Blume–Emery–Griffiths model on the hexagonal lattice of chains, with J₁, J₂, J₃, K₁ and D

The infinite hexagonal lattice of chains consists of the integer points (x, y, z), with metric R² = 3x² + 3xy + 3y² + 2z². Each site has a spin S = 0 or ±1, and H = Σ J SᵢSⱼ + Σ K Sᵢ²Sⱼ² + Σ D Sᵢ², counting each pair once, with couplings labelled by symmetry class.

class | R² | example | pairs per site
1 | 2 | (0,0,0) to (0,0,1) | 1
2 | 3 | (0,0,0) to (1,0,0) | 3
3 | 5 | (0,0,0) to (1,0,1) | 6

Bound the ground-state energy per site, E₀, for (J₁, J₂, J₃, K₁, D) = (3, 1, −1, 1, 3), (4, 4, 2, 1, −2), (−12, 9, −3, 11, 12) and (12, 9, 6, 11, 16).

With spatial averages Q = ⟨S²⟩, C = ⟨SᵢSⱼ⟩ and X = ⟨Sᵢ²Sⱼ²⟩, the energy per site is E = J₁C₁ + 3J₂C₂ + 6J₃C₃ + K₁X₁ + DQ. An inequality that holds in every state of a small cluster can be averaged over all the cluster's symmetry images. That makes it a linear constraint on these moments in any configuration, periodic or not. Below, a, b, c, … are the values on a cluster's sites, in order, and brackets give the classes of their pairs. Each step adds a constraint that the last optimum violates, and minimizes E again. The steps were picked from a wider search, with the final certificate known.

For (3, 1, −1, 1, 3), E = 3Q + 3C₁ + 3C₂ − 6C₃ + X₁. Term by term, E ≥ −12 at the moments (Q, C₁, C₂, C₃, X₁) = (0, −1, −1, 1, 0).
On the pair a (0,0,0), b (1,0,1) [in class 3], the integer N = a−b has ⟨N⟩ = 0 and ⟨N²⟩ = 2Q − 2C₃, so N(N−1) ≥ 0 gives L₁ = Q − C₃ ≥ 0. It was −1 at the last optimum; now linear programming gives E ≥ −9 at (1, −1, −1, 1, 0).
On (0,0,0), (0,0,1) [in class 1], ab + a²b² ≥ 0 in all 3² states, so L₂ = C₁ + X₁ ≥ 0. It was −1; now E ≥ −8 at (1, −1, −1, 1, 1).
On the triangle a (0,0,0), b (0,1,0), c (1,0,1) [ab in class 2; ac, bc in 3], (a+b−2c)(a+b−2c−1) ≥ 0 gives L₃ = 3Q + C₂ − 4C₃ ≥ 0. It was −2; now E ≥ −5 at (1, −1, −1, 1/2, 1).
On the sites of L₃, a² + b² + 2c² + 2ab − 3ac − 3bc ≥ 0 in all 3³ states, so L₄ = 2Q + C₂ − 3C₃ ≥ 0. It was −1/2; now E ≥ −4 at (1, −1, −1, 1/3, 1).
On (0,0,0), (1,0,0), (0,1,0) [all pairs in class 2], a² + b² + c² + 2ab + 2ac + 2bc ≥ 0 in all 3³ states, so L₅ = Q + 2C₂ ≥ 0. It was −1; now E ≥ −7/2 at (1, −1, −1/2, 1/2, 1).
On the sites of L₃, ab − ac − bc ≥ −1 in all 3³ states, so L₆ = 1 + C₂ − 2C₃ ≥ 0. It was −1/2; now E ≥ −3 at (2/3, −1, −1/3, 1/3, 1).
On the sites of L₂, a² + b² − 2a²b² ≥ 0 in all 3² states, so L₇ = Q − X₁ ≥ 0. It was −1/3; now E ≥ −7/3 at (2/3, −2/3, −1/3, 1/3, 2/3).
The certificate is E + 7/3 = 3L₂ + (4/9)L₄ + (1/9)L₅ + (7/3)L₆ + 2L₇, in which no term is negative. From above, a search of periodic cells suggests S = −1 where 2x − 2y + 3z ≡ 0, 1 mod 6; S = +1 for 3, 4; otherwise S = 0 (6-site cell). Per cell SᵢSⱼ sums to −4 over 6, −6 over 18 and 12 over 36 pairs, which matches the optimum, so E₀ = −7/3.
Relative to the ordering energy (a uniformly random configuration’s energy minus this one’s), 22/9 + 7/3 = 43/9, the gap went 202%, 140%, 119%, 56%, 35%, 24%, 14%, 0, and dropping one constraint reopens it to 35% (L₂), 2.0% (L₄), 3.5% (L₅), 24% (L₆) or 14% (L₇). For general couplings the multipliers are J₁ on L₂, (4K₁ + 4D − 4J₁ − 6J₂ − 6J₃)/9 on L₄, (12J₂ + 12J₃ + K₁ + D − J₁)/9 on L₅, (2J₁ + 3J₂ − 6J₃ − 2K₁ − 2D)/3 on L₆ and J₁ − K₁ on L₇. Varying K₁ alone, the proof holds for 0 ≤ K₁ ≤ 3. Below 0 the structure is beaten by S = −1 where y + z ≡ 0 mod 2; otherwise S = +1 (2-site cell), with moments (1, −1, −1/3, 1/3, 1).

For (4, 4, 2, 1, −2), E = −2Q + 4C₁ + 12C₂ + 12C₃ + X₁. With L₁ to L₇, E ≥ −23 at (1, −1, −1/2, −1, 1).
On the sites of L₃, ab + ac + bc ≥ −1 in all 3³ states, so L₈ = 1 + C₂ + 2C₃ ≥ 0. It was −3/2; now E ≥ −14 at (1, −1, −1/2, −1/4, 1).
On the sites of L₅, ab + ac + bc ≥ −1 in all 3³ states, so L₉ = 1 + 3C₂ ≥ 0. It was −1/2; now E ≥ −13 at (1, −1, −1/3, −1/3, 1).
On (0,0,0), (1,0,0), (0,0,1) [ac in 1; ab in 2; bc in 3], a² + c² + ab + ac + bc − a²c² ≥ 0 in all 3³ states, so L₁₀ = 2Q + C₁ + C₂ + C₃ − X₁ ≥ 0. It was −2/3; now E ≥ −12 at (1, −2/3, −1/3, −1/3, 2/3).
On the sites of L₂, −a² − b² + a²b² ≥ −1 in all 3² states, so L₁₁ = 1 − 2Q + X₁ ≥ 0. It was −1/3; now E ≥ −31/3 at (1, −1/3, −1/3, −1/3, 1).
On a (0,0,0), b (1,0,0), c (0,1,0), d (0,0,1), e (1,0,1), add these lines, whose means follow the arrows:
  a² + b² + d² + e² → 4Q
  ad + be → 2C₁
  ab + ac + bc + de → 4C₂
  ae + bd + cd + ce → 4C₃
  −(a²d² + b²e²) → −2X₁
Over 3⁵ states the least sum is 0, so L₁₂ = 2Q + C₁ + 2C₂ + 2C₃ − X₁ ≥ 0. It was −2/3; now E ≥ −23/3 at (1, 1/3, −1/3, −1/3, 1).
The certificate is E + 23/3 = 2L₈ + (2/3)L₉ + 5L₁₁ + 4L₁₂. Take S = −1 where 2x − 2y + 3z ≡ 0, 1, 4 mod 6; otherwise S = +1 (6-site cell). Per cell SᵢSⱼ sums to 2 over 6, −6 over 18 and −12 over 36 pairs, which matches the optimum, so E₀ = −23/3.
Relative to the ordering energy, −8/9 + 23/3 = 61/9, the gap went 226%, 93%, 79%, 64%, 39%, 0, and dropping one constraint reopens it to 20% (L₈), 4.9% (L₉), 49% (L₁₁) or 39% (L₁₂). For general couplings the multipliers are 3J₃ − J₁ on L₈, (3J₂ − J₁ − 3J₃)/3 on L₉, J₁ + K₁ on L₁₁, J₁ on L₁₂ and −2K₁ − D on (1 − Q). Varying J₂ alone, the proof holds for J₂ ≥ 10/3. Below 10/3 the structure is beaten by S = −1 where z ≡ 0 mod 2; otherwise S = +1 (2-site cell), with moments (1, −1, 1, −1, 1).

For (−12, 9, −3, 11, 12), E = 12Q − 12C₁ + 27C₂ − 18C₃ + 11X₁. With L₁ to L₁₂, E ≥ −69/4 at (1/2, 1, −1/4, 1/4, 0).
On the sites of L₂, −ab + a²b² ≥ 0 in all 3² states, so L₁₃ = −C₁ + X₁ ≥ 0. It was −1; now E ≥ −23/3 at (2/3, 2/3, −1/3, 1/3, 2/3).
On a (0,0,0), b (1,0,0), c (0,1,0), d (0,0,1), e (1,0,1), f (0,1,1) [ad, be, cf in 1; ab, ac, bc, de, df, ef in 2; ae, af, bd, bf, cd, ce in 3], N = a+b+c−d−e−f has ⟨N⟩ = 0 and ⟨N²⟩ = 6Q − 6C₁ + 12C₂ − 12C₃, so N(N−1) ≥ 0 gives L₁₄ = Q − C₁ + 2C₂ − 2C₃ ≥ 0. It was −4/3; now E ≥ −3/4 at (1/2, 0, −1/4, 0, 0).
On a (0,0,0), b (1,0,0), c (0,1,0), d (0,0,1), e (1,0,1), f (0,1,1), add:
  ad + be + cf → 3C₁
  ab + ac + bc + de + df + ef → 6C₂
  ae + af + bd + bf + cd + ce → 6C₃
  a²d² + b²e² + c²f² → 3X₁
Over 3⁶ states the least sum is −1, so L₁₅ = 1 + 3C₁ + 6C₂ + 6C₃ + 3X₁ ≥ 0. It was −1/2; now E ≥ −1/2 at (1/3, 0, −1/6, 0, 0).
The certificate is E + 1/2 = (3/2)L₅ + 3L₁₃ + (21/2)L₁₄ + (1/2)L₁₅ + (13/2)X₁. Take S = −1 where 2x − 2y + 3z ≡ 0 mod 6; S = +1 for 2; otherwise S = 0 (6-site cell). Per cell SᵢSⱼ sums to 0 over 6, −3 over 18 and 0 over 36 pairs, which matches the optimum, so E₀ = −1/2.
Relative to the ordering energy, 116/9 + 1/2 = 241/18, the gap went 125%, 54%, 1.9%, 0, and dropping one constraint reopens it to 0.93% (L₅), 19% (L₁₃), 54% (L₁₄) or 1.9% (L₁₅). As C₁ = −L₁₃ + X₁, any configuration within ε of E₀ has −(1/3)ε ≤ C₁ ≤ (2/13)ε.

For (12, 9, 6, 11, 16), E = 16Q + 12C₁ + 27C₂ + 36C₃ + 11X₁. With L₁ to L₁₅, E ≥ −28/3 at (1/6, 0, 2/3, −5/6, 0).
On the tetrahedron a (0,0,0), b (0,1,0), c (0,0,1), d (1,0,1) [ac in 1; ab, cd in 2; ad, bc, bd in 3], 2b² + 2d² + 2ab + ac + 2ad + 2bc + 4bd + 2cd + a²c² ≥ 0 in all 3⁴ states, so L₁₆ = 4Q + C₁ + 4C₂ + 8C₃ + X₁ ≥ 0. It was −10/3; now E ≥ −3/2 at (2/9, −1/18, −1/9, −1/18, 1/18).
On the sites of L₁₅, add:
  a² + b² + c² + d² + e² + f² → 6Q
  2(ad + be + cf) → 6C₁
  2(ab + ac + bc + de + df + ef) → 12C₂
  2(ae + af + bd + bf + cd + ce) → 12C₃
Over 3⁶ states the least sum is 0, so L₁₇ = Q + C₁ + 2C₂ + 2C₃ ≥ 0. It was −1/6; now E ≥ −2/3 at (1/3, 0, 0, −1/6, 0).
The certificate is E + 2/3 = (3/4)L₂ + (2/3)L₁₅ + (9/4)L₁₆ + 7L₁₇ + 6X₁. Take S = −1 where 2x − 2y + 3z ≡ 0 mod 6; S = +1 for 1; otherwise S = 0 (6-site cell). Per cell SᵢSⱼ sums to 0 over 6, 0 over 18 and −6 over 36 pairs, which matches the optimum, so E₀ = −2/3.
Relative to the ordering energy, 140/9 + 2/3 = 146/9, the gap went 53%, 5.1%, 0, and dropping one constraint reopens it to 4.6% (L₂), 2.1% (L₁₅), 51% (L₁₆) or 5.1% (L₁₇). The simpler choice of S = 0 everywhere has moments (0, 0, 0, 0, 0), so the certificate's nonzero term is L₁₅ = 1, and it lies (2/3)·1 = 2/3 above the lower bound.

The searches whose results were kept took 0.3 s.